A nuclear rotor with two frozen quasiparticles at spin 13: bounds from sums of squares

A rigid core with rotational constants a_k = 1, 4, 4 carries a fixed angular momentum j = (11/2, 0, 11/2). Its energy is Σ a_k (S_k − j_k)², less the constant 151.25. On the 27 states of S = 13, with [S_x, S_y] = iS_z,
H = S_x² + 4 S_y² + 4 S_z² − 11 S_x − 44 S_z.
Bound the lowest eigenvalue E.

Bounds are rounded outwards (lower ones down, upper ones up). Gaps and percentages come from the printed numbers, unless stated otherwise.

A coherent state along the unit vector n has ⟨S_x²⟩ = 162.5 n_x² + 6.5, so ⟨H⟩ = 162.5 n_x² + 650 n_y² + 650 n_z² − 143 n_x − 572 n_z + 58.5. At n = (√0.747996, 0, 0.502), E ≤ −66.968. At the unrounded minimum the curvatures of ⟨H⟩/S are 68.844 and 87.715, so harmonic fluctuations would lower its −66.9682 by (√87.715 − √68.844)²/4, to −67.2536 (uncertified). With m the projection on the unrounded best n, the states m = 12 and 11 lie 78.3 and 153 above m = 13, and |⟨13|H|11⟩| ≈ 6.80. Mixing m ≥ 11 gives E ≤ −67.2727, m ≥ 9 gives E ≤ −67.2804 and m ≥ 5 gives E ≤ −67.2807.

Berezin–Lieb. H is an integral over coherent-state projectors, which resolve the identity, of a function found by S_x → 14 n_x and S_x² → 14·14.5 n_x² − 7. So E is at least that function's minimum on the sphere. The function is 203 n_x² + 812 n_y² + 812 n_z² − 154 n_x − 616 n_z − 63. Adding −117.131 (n² − 1) and completing squares, E ≥ −63 + 117.131 − 77²/85.869 − 308²/694.869 ≥ −151.437.

Real squares. Adding −0.54 times the Casimir S_x² + S_y² + S_z² = 182 gives H − 98.28 = 0.46 S_x² + 3.46 S_y² + 3.46 S_z² − 11 S_x − 44 S_z. Completing each square, E ≥ 98.28 − 5.5²/0.46 − 22²/3.46 ≥ −107.366. Equality would need the sharp values S_x ≈ 12.0, S_y = 0 and S_z ≈ 6.36, against ΔS_y ΔS_z ≥ |⟨S_x⟩|/2 ≈ 6.

Complex squares are positive too, and bring in the commutators:
A = 0.34359 S_x + 0.1972 iS_y − 3.85675, A†A = 0.1180540881 S_x² + 0.03888784 S_y² − 2.650281465 S_x − 0.067755948 S_z + 14.8745205625,
B = 3.34359 S_z − 3.2865 iS_y − 21.9014, B†B = 10.80108225 S_y² + 11.1795940881 S_z² − 10.988708535 S_x − 146.458604052 S_z + 479.67132196.
With −0.65641 times the Casimir,
H − 119.46662 = 0.34359 S_x² + 3.34359 S_y² + 3.34359 S_z² − 11 S_x − 44 S_z = A†A/0.34359 + B†B/3.34359 + r S_y² − 3.85675²/0.34359 − 21.9014²/3.34359,
where r = 3.34359 − 0.1972²/0.34359 − 3.2865²/3.34359 ≈ 2.4×10⁻⁵ > 0. So E ≥ 119.46662 − 3.85675²/0.34359 − 21.9014²/3.34359 ≥ −67.2849.

Diagonalization gives E ≤ −67.280709, which is about 0.313 below the best coherent state's −66.9682. Gaps are shares of that 0.313. The ground state's unrounded moments give ⟨A†A/0.34359⟩ ≈ 0.0038, ⟨B†B/3.34359⟩ ≈ 0.00023 and ⟨r S_y²⟩ ≈ 0.00014. The harmonic estimate is too high by 8.7%. The best sums of squares of polynomials of degree d in the spin give these bounds, beside the (uncertified) moments of their dual solutions. Each row has its own certificate, which isn't printed, so d = 1 can beat the rounded squares above.
d | operators | E ≥ | gap | ⟨S_x²⟩ | ⟨S_y²⟩ | ⟨S_z²⟩ | ⟨S_x⟩ | ⟨S_z⟩ | time
1 | 4 | −67.284695 | 1.3% | 127.87 | 5.71 | 48.42 | 11.22 | 6.55 | 20 ms
2 | 9 | −67.280710 | 0.00032% | 127.87 | 5.72 | 48.41 | 11.22 | 6.55 | 60 ms
exact | – | −67.280710 | – | 127.87 | 5.72 | 48.41 | 11.22 | 6.55 | –

For other spins, with the linear terms multiplied by S/13, the energy, that scale and each method's gap are below. The row S = 13 uses the figures above, and the others unrounded ones.
S | E ≤ | scale | Berezin–Lieb | real squares | d = 1 | d = 2
3 | 4.539 | 0.150 | 14464% | 5976% | 710% | 0.47%
13/2 | −5.199 | 0.190 | 22943% | 10459% | 2.0% | ≤0.01%
13 | −67.280 | 0.313 | 26887% | 12807% | 1.3% | 0.00032%
26 | −362.787 | 0.570 | 28988% | 14121% | 0.70% | ≤0.01%
52 | −1639.109 | 1.09 | 30033% | 14797% | 0.36% | ≤0.01%